Bounds on the charge gap of an acyclic C₁₁H₁₃ radical in the Hubbard model

The molecule is C₁₁H₁₃, with the SMILES [CH2]C=CC(=C)C=C(C=C)C=C. Its 11 carbons, numbered in that order, have one π orbital each, and the 10 bonds are 1–2–3–4–5, 6–7–8–9, 10–11, 4–6 and 7–10. The Hamiltonian is H = −t Σ hᵢⱼ + U Σ nᵢ↑nᵢ↓, where hᵢⱼ = Σσ (c†ᵢσ cⱼσ + h.c.) hops along a bond. Here t = 1 and U = 2, so energies are in units of t.

E(N) is the lowest energy of this finite lattice model with N π electrons and any spin. We bound Δ = E(12) + E(10) − 2E(11), the model's ionization energy less its electron affinity.

Bounds are rounded outwards (lower ones down, upper ones up). Differences and percentages come from the printed numbers.

The Hückel levels are ±2.1192, ±1.7321, ±1.1590, ±1, ±0.4071 and 0, so 11 free electrons leave an open shell, with one in the orbital at 0. Atom by atom, the frontier orbital is (0.58, 0, −0.58, 0, 0.58, 0, 0, 0, 0, 0, 0) at 0. The graph is bipartite, so particle–hole symmetry gives E(12) = E(10) + 2.

energy | N = 10 | N = 11 | N = 12 | second difference
free electrons | −12.8348 | −12.8348 | −12.8348 | 0.0000
least interaction energy | 0 | 0 | 2 | 2
best determinant found (upper bounds) | −8.320 | −7.723 | −6.320 | 0.806
Lanczos vector (upper bounds) | −9.098 | −8.462 | −7.098 | 0.728

The Lanczos vectors have spins 0, 1/2 and 0. To prove Δ > 0, lower bounds on E(10) and E(12) must add up to more than 2×(−8.462) = −16.924. For each N we minimize ⟨H⟩ over moments for which ⟨A†B⟩ is a positive semidefinite matrix and ⟨A†(Σnᵢ − N)⟩ = 0, averaging over the symmetry (8↔10, 9↔11), and verify the dual solution in interval arithmetic. For N = 11 every multiplet has a member with total Sᶻ = ½, so that is fixed too. Rung 0 draws A and B from 1, cᵢσ, nᵢ, nᵢ↑nᵢ↓, cᵢ↑cᵢ↓ and the spins Sᵢ, and each later rung adds a family, all together with adjoints, spin-rotated images and i ↔ j.

rung | added | most moments | seconds | E(10) ≥ | E(11) ≥ | E(12) ≥ | Δ ≥ | Δ ≤
0 | – | 328 | 0.5 | −12.835 | −12.835 | −10.835 | −6.746 | 9.474
1 | nᵢ↓cᵢ↑ on the 11 atoms | 443 | 0.7 | −9.724 | −8.930 | −7.724 | −0.524 | 1.664
2 | Sᶻᵢcⱼ↑ + S⁻ᵢcⱼ↓ on the 10 bonds | 814 | 2.6 | −9.382 | −8.654 | −7.382 | 0.160 | 1.112
3 | Sᶻᵢcₖ↑ + S⁻ᵢcₖ↓ on the 11 pairs i, k two bonds apart | 1461 | 9.8 | −9.262 | −8.563 | −7.262 | 0.400 | 0.930
4 | nᵢcⱼ↑ on the 10 bonds | 2187 | 33 | −9.231 | −8.553 | −7.231 | 0.462 | 0.910
5 | c†ⱼ↓cᵢ↑cᵢ↓ on the 10 bonds | 3085 | 62 | −9.183 | −8.519 | −7.183 | 0.558 | 0.842
6 | c†ᵢσ cⱼσ′ and cᵢσ cⱼσ′ on the 10 bonds | 3475 | 81 | −9.182 | −8.517 | −7.182 | 0.560 | 0.838

Rung 2 is the first to prove Δ > 0. By the last, 11 electrons are favoured over both 10 and 12 for every chemical potential between −8.462 + 9.182 = 0.720 and −7.182 + 8.462 = 1.280. The last brackets on the three energies are 0.084, 0.055 and 0.084 wide, which makes that on Δ 0.278 wide, or 38% of the trial states' |Δ|.

Rung 4 gives these bounds when it is told less about the sector.

rung 4 with | E(10) ≥ | E(11) ≥ | E(12) ≥ | Δ ≥ | Δ ≤
no condition on Sᶻ | −9.231 | −8.577 | −7.231 | 0.462 | 0.958
only ⟨Σnᵢ⟩ = N | −9.231 | −8.577 | −7.231 | 0.462 | 0.958

These are some of the last rung's uncertified moments, with the symmetry-averaged trial states' in brackets.

moment | N = 10 | N = 11 | N = 12
⟨n₁⟩ | 0.827 (0.785) | 1.000 (1.000) | 1.173 (1.215)
⟨n₂⟩ | 0.914 (0.904) | 1.000 (1.000) | 1.086 (1.095)
⟨n₃⟩ | 0.792 (0.730) | 1.000 (1.000) | 1.208 (1.270)
⟨n₄⟩ | 0.909 (0.904) | 1.000 (1.000) | 1.091 (1.096)
⟨n₅⟩ | 0.855 (0.787) | 1.000 (1.000) | 1.145 (1.213)
⟨n₆⟩ | 0.938 (0.993) | 1.000 (1.000) | 1.062 (1.007)
⟨n₇⟩ | 0.924 (0.959) | 1.000 (1.000) | 1.076 (1.041)
Σ⟨nᵢ↑nᵢ↓⟩ | 1.345 (1.435) | 1.680 (1.722) | 2.345 (2.435)

For other values of U rung 4 gives:

U | E(10) | E(11) | E(12) | Δ ≥ | trial Δ | Δ ≤
1 | [−10.774, −10.740] | [−10.443, −10.411] | [−9.774, −9.740] | 0.274 | 0.342 | 0.406
4 | [−7.239, −6.897] | [−5.958, −5.797] | [−3.239, −2.897] | 1.116 | 1.800 | 2.122
8 | [−5.314, −4.875] | [−3.451, −3.321] | [2.686, 3.125] | 4.014 | 4.892 | 5.152
16 | [−3.959, −3.563] | [−1.790, −1.731] | [12.041, 12.437] | 11.544 | 12.336 | 12.454